Finite-size gap criteria for a 4-state chain with a matrix-product ground state

On an infinite chain with the states |0⟩, |1⟩, |2⟩, |3⟩, Ω has amplitudes ⋯A(s₁)A(s₂)⋯, where
A(0) = [[1,−1], [−1,0]]
A(1) = [[1,1], [0,0]]
A(2) = [[1,1], [−1,−1]]
A(3) = [[1,−1], [0,−1]]
In H = Σhᵢ, each h projects 2 adjacent sites on the kernel of their density matrix in Ω. Bound the bulk gap Δ.

All bounds are rounded outwards (lower ones down, upper ones up). The percentage width comes from the printed bounds, as does the percentage after “at least”, which is rounded down.

The entries of A(s₁)A(s₂) give the 2-site states that occur in Ω:
(1,1): 2|00⟩ + |01⟩ + 2|02⟩ + |03⟩ + |11⟩ + |13⟩ + |21⟩ + |23⟩ + 2|30⟩ + |31⟩ + 2|32⟩ + |33⟩
(1,2): −|00⟩ + |01⟩ + 2|02⟩ − |10⟩ + |11⟩ − 2|13⟩ − |20⟩ + |21⟩ − 2|23⟩ − |30⟩ + |31⟩ + 2|32⟩
(2,1): −|00⟩ − |01⟩ − |02⟩ − |03⟩ − |21⟩ − |23⟩ + |30⟩ + |32⟩
(2,2): |00⟩ − |01⟩ − |02⟩ + |03⟩ + |20⟩ − |21⟩ + 2|23⟩ + |32⟩ + |33⟩
They span 4 of 16 dimensions. Products of length 1 span all 2×2 matrices and 2 sites have exactly 4 zero-energy states. So on any longer stretch those differ only by their end indices, and Ω is the infinite chain's only one. The range of h is the orthogonal complement, spanned by these vectors:
|12⟩
|22⟩
|01⟩ − |21⟩; |11⟩ − |31⟩; |01⟩ − |02⟩ + |11⟩; |11⟩ + |20⟩ − |33⟩; |00⟩ − |03⟩ + |10⟩ − |13⟩; |03⟩ + |10⟩ + |20⟩ − |23⟩; |00⟩ − |01⟩ + |03⟩ − |23⟩ − |33⟩; |00⟩ − |10⟩ − |11⟩ + |20⟩ − |23⟩; |03⟩ − |11⟩ − |13⟩ + |30⟩ − |33⟩; |10⟩ + |13⟩ − |30⟩ + |32⟩ − |33⟩

H² is H plus anticommutators, and only those of overlapping terms can be negative. Projectors obey {h₁,h₂} ≥ −c(h₁ + h₂), where c² is the largest eigenvalue x < 1 of h₁h₂. Its distinct blocks with such an x above 0:
On the 62 states connected to |000⟩ h₁ and h₂ have ranks 46 and 46; x = 0.230
So c ≤ 0.48: H² ≥ (1 − 2c)H gives Δ ≥ 0.04.

Finite-size criteria. Let εₘ be the least nonzero level of m consecutive terms. Here ε₄ ≥ 0.3389, so for weights wⱼ the translates of (Σwⱼhⱼ)² sum to at least ε₄(Σwⱼ)²H/4, by Cauchy–Schwarz. That sum counts the products of terms n apart with weight qₙ = Σwⱼwⱼ₊ₙ. Compared with q₁H², it lacks only products of commuting terms, which are ≥ 0, and h² = h bounds its excess.
Knabe's flat weights: w = (1, 1, 1, 1), q = (4, 3, 2, 1), so 3H² + H ≥ (4²/4)·0.3389H, and Δ ≥ 0.118.
Gosset and Mozgunov's j(m + 1 − j): w = (2, 3, 3, 2), q = (26, 21, 12, 4), so 21H² + 5H ≥ (10²/4)·0.3389H, and Δ ≥ 0.165.

The transfer map E(X) = ΣA(s)XA(s)ᵀ is [[4,0,0,4], [−2,−2,0,0], [−2,0,−2,0], [2,1,1,2]] on X₁₁,X₁₂,X₂₁,X₂₂. From (x + 2)(x³ − 4x² − 12x + 16) = 0 its top eigenvalue is λ = 5.627, with left eigenvector L = [[1,0.1446], [0.1446,1.103]] and right R = [[1,−0.2622], [−0.2622,0.4068]]. The next in modulus is −2.69, so the correlation length is 1.35.

One site has density matrix [[0.346,0.0630,0.157,0.201], [0.0630,0.114,0.0977,0.0741], [0.157,0.0977,0.207,0.0836], [0.201,0.0741,0.0836,0.333]]. A single mode Σₓe^(ikx)(Oₓ − ⟨O⟩)Ω is orthogonal to Ω, so Δ is at most its energy f/S, where f and S are the Fourier sums over all x of ⟨O₀†HOₓ⟩ and of the connected Cₓ = ⟨O₀†Oₓ⟩. Cₓ and S come from unrounded values. The 9 best distinct bounds from the |s⟩⟨t|, with k the best multiple of π/2 or π/3 for each O:
O | ⟨O⟩ | C₀, C₁, C₂ | f | k | S | Δ ≤
|0⟩⟨0| | 0.346 | 0.226, 0.0339, −0.00944 | 0.3068 + 0.1316 cos k | 2π/3 | 0.2133 | 1.13
|0⟩⟨1| | 0.0630 | 0.110, −0.00681, 0.00836 | 0.1480 − 0.001132 cos k | π | 0.1476 | 1.02
|0⟩⟨2| | 0.157 | 0.182, −0.0336, 0.0122 | 0.2354 − 0.02811 cos k | π | 0.2973 | 0.887
|0⟩⟨3| | 0.201 | 0.293, −0.0279, 0.0163 | 0.393 − 0.0154 cos k | π | 0.401 | 1.02
|2⟩⟨0| | 0.157 | 0.321, −0.0336, 0.0122 | 0.4310 + 0.01166 cos k | π | 0.4357 | 0.963
|2⟩⟨1| | 0.0977 | 0.105, −0.00955, −0.000290 | 0.1425 − 0.003370 cos k | π | 0.1256 | 1.17
|2⟩⟨2| | 0.207 | 0.164, −0.0429, 0.0225 | 0.1917 − 0.02413 cos k | π | 0.3350 | 0.645
|3⟩⟨0| | 0.201 | 0.305, −0.0279, 0.0163 | 0.3465 + 0.004857 cos k | π | 0.4131 | 0.828
|3⟩⟨3| | 0.333 | 0.222, −0.0794, 0.0347 | 0.2095 − 0.04271 cos k | π | 0.5158 | 0.489
Optimizing a plane wave of one tensor B that replaces the A's on 1, 2, 3, 4 sites (12, 48, 192, 768 parameters, 5 s) gives Δ ≤ 0.2049, 0.2046, 0.2046, 0.2046 at k = π.

The lower bounds from each length follow. A semidefinite program also finds a γ for which H² − γH splits into positive m-term pieces and positive distant products, so Δ ≥ γ.
m | largest matrix | εₘ ≥ | Knabe | Gosset–Mozgunov | unknowns in the program | γ | seconds
2 | 62 | 0.5200 | 1/25 | 1/25 | 57 | 0.193 | 0.09
3 | 254 | 0.4080 | 0.112 | 3/20 | 1713 | 0.2035 | 4
4 | 1022 | 0.3389 | 0.118 | 0.165 | – | not run | 0.8

So 0.2035 ≤ Δ ≤ 0.2046, a width of 0.54% of the upper bound. The level ε₄ exceeds Δ by at least 65%.

Multiplying A(3) by t and rebuilding h gives these brackets, from γ on 3 terms and B on 3 sites:
t | correlation length | Δ
1/3 | 0.894 | 0.383 to 0.395
1/2 | 0.937 | 0.369 to 0.373
1 | 1.35 | 0.203 to 0.205
2 | 2.72 | 0.0539 to 0.0561
3 | 4.56 | 0.0178 to 0.0202